Sums of squares for a spin-½ chain with XIX, XZ and Z terms

Each site n ∈ ℤ has a spin ½, with Pauli matrices Xₙ, Yₙ, Zₙ, and

H = Σₙ [XₙXₙ₊₂ − 0.5 XₙZₙ₊₁ + 2 Zₙ].

Bound the ground-state energy per site, e, by writing H as a constant plus squares.

Bounds are rounded outwards (lower ones down, upper ones up), but values after ≈ are rounded to the nearest. Gaps come from the printed numbers.

Term by term, e ≥ −3.5. Anticommuting terms do better, with a term shared among its translates where that helps: (X₁X₃ + 2Z₁)² = 5 and (−0.25X₁Z₂ − 0.25X₂Z₃)² = 0.125, so e ≥ −√5 − √0.125 ≥ −2.590.

A square A†A has a nonnegative mean, and a Pauli string's lies in [−1, 1]. Write ≃ for equality once summed over translates.
A = 9 + X₃ + 8Z₃ − 2X₂Z₃ + 4X₁X₃ has A†A = 166 + 8X₁ − 32X₂ + 18X₃ + 144Z₃ − 36X₂Z₃ + 72X₁X₃ ≃ 166 − 6X₁ + 144Z₁ − 36X₁Z₂ + 72X₁X₃.
The summand of H is then ≃ (1/72) A†A − 83/36 + (1/12) X₁, so e ≥ −83/36 − 1/12 = −43/18 ≈ −2.3889.

A better choice:
B = 2 + X₃ + 7X₁X₃ − 6iY₁X₃ − 2X₃X₅ has B†B = 94 + 14X₁ + 84Z₁ + 4X₃ − 4X₅ + 28X₁X₃ − 8X₃X₅ − 28X₁X₅ ≃ 94 + 14X₁ + 84Z₁ + 20X₁X₃ − 28X₁X₅.
C = 8 + X₃ + 7Z₃ − 2X₂Z₃ + 2X₁X₃ + 2X₃X₅ has C†C = 126 + 4X₁ − 28X₂ + 16X₃ + 112Z₃ + 4X₅ − 32X₂Z₃ + 32X₁X₃ + 32X₃X₅ + 8X₁X₅ ≃ 126 − 4X₁ + 112Z₁ − 32X₁Z₂ + 64X₁X₃ + 8X₁X₅.
The summand of H is then ≃ (1/244) B†B + (7/488) C†C − 535/244 + (3/61) Z₁ − (5/122) X₁Z₂, so e ≥ −535/244 − 3/61 − 5/122 = −557/244 ≈ −2.2828.

A better choice:
D = 6 − 5X₂ + 6Z₃ − 5X₂Z₃ + 2iY₁X₃ has D†D = 126 − 120X₂ + 122Z₃ − 120X₂Z₃ − 24Y₁Y₃ + 20Y₁X₂Y₃ ≃ 126 − 120X₁ + 122Z₁ − 120X₁Z₂ − 24Y₁Y₃ + 20Y₁X₂Y₃.
E = 11 + 2X₃ + 7Z₃ − 2X₂Z₃ + 11X₁X₃ − 7iY₁X₃ has E†E = 348 + 44X₁ + 154Z₁ − 28X₂ + 44X₃ + 154Z₃ − 44X₂Z₃ + 242X₁X₃ + 98Y₁Y₃ − 28Y₁X₂Y₃ ≃ 348 + 60X₁ + 308Z₁ − 44X₁Z₂ + 242X₁X₃ + 98Y₁Y₃ − 28Y₁X₂Y₃.
F = 6 + X₃ + 6Z₃ − X₂Z₃ + 2iY₁X₃ + 2X₃X₅ has F†F = 82 − 12X₂ + 12X₃ + 72Z₃ + 4X₅ − 12X₂Z₃ − 24Y₁Y₃ + 24X₃X₅ + 4Y₁X₂Y₃ ≃ 82 + 4X₁ + 72Z₁ − 12X₁Z₂ + 24X₁X₃ − 24Y₁Y₃ + 4Y₁X₂Y₃.
The summand of H is then ≃ 0.002 D†D + 0.00308 E†E + 0.0106 F†F − 2.19304 + 0.0128 X₁ + 0.04416 Z₁ + 0.00272 X₁Z₂ + 0.00024 X₁X₃ + 0.00056 Y₁Y₃ + 0.00384 Y₁X₂Y₃, so e ≥ −2.25736, after subtracting the sizes of the leftover strings.

Matrix-product states of bond dimension χ give e ≤ −2.090 (χ = 2), −2.1515 (χ = 4) and −2.1516 (χ = 8 to 32). From its unrounded means, the best has ⟨D†D⟩ = 6.6, ⟨E†E⟩ = 15 and ⟨F†F⟩ = 2.3. With their weights these contribute 0.013 + 0.046 + 0.024 = 0.083 to its excess of about 0.106 over −2.25736, and the leftover strings the rest. The best product state found has −2.0307, which puts the correlation energy at about 0.1209. Gaps to −2.1516 below are fractions of that.

A semidefinite program finds the best squares built from all strings, of limited length, in a window of sites, with leftover terms of H bounded by their size:

most factors | most sites spanned | window | strings | e ≥ | gap | time
1 | 1 | 4 | 13 | −2.308 | 129% | 0.01 s
1 | 1 | 12 | 37 | −2.238 | 71% | 0.03 s
2 | 2 | 4 | 40 | −2.258 | 88% | 0.03 s
2 | 2 | 10 | 112 | −2.1614 | 8.1% | 0.4 s
2 | 3 | 6 | 100 | −2.176 | 20% | 0.3 s
3 | 3 | 4 | 112 | −2.256 | 86% | 0.2 s
3 | 3 | 6 | 208 | −2.176 | 20% | 3 s
2 | 3 | 10 | 184 | −2.1545 | 2.4% | 3 s

So −2.1545 ≤ e ≤ −2.1516. The lower bound comes from the row (2, 3, 10), by a separate certificate that is not printed. The row (2, 2, 10) falls from −2.1614 to −2.186 when the squares may not use Xₙ anywhere, −2.185 without Yₙ, −2.165 without XₙYₙ₊₁, −2.165 without XₙXₙ₊₁, −2.163 without YₙXₙ₊₁, −2.162 without Zₙ, −2.162 without YₙYₙ₊₁ and −2.162 without the identity. Other strings, which it uses no more than these, were not tested.

uncertified mean | best row's optimum | trial state
XₙXₙ₊₂ | −0.251 | −0.237
XₙZₙ₊₁ | 0.097 | 0.098
Zₙ | −0.927 | −0.933
Xₙ | −0.095 | −0.097
YₙYₙ₊₂ | 0.219 | 0.219
YₙXₙ₊₁Yₙ₊₂ | −0.009 | −0.009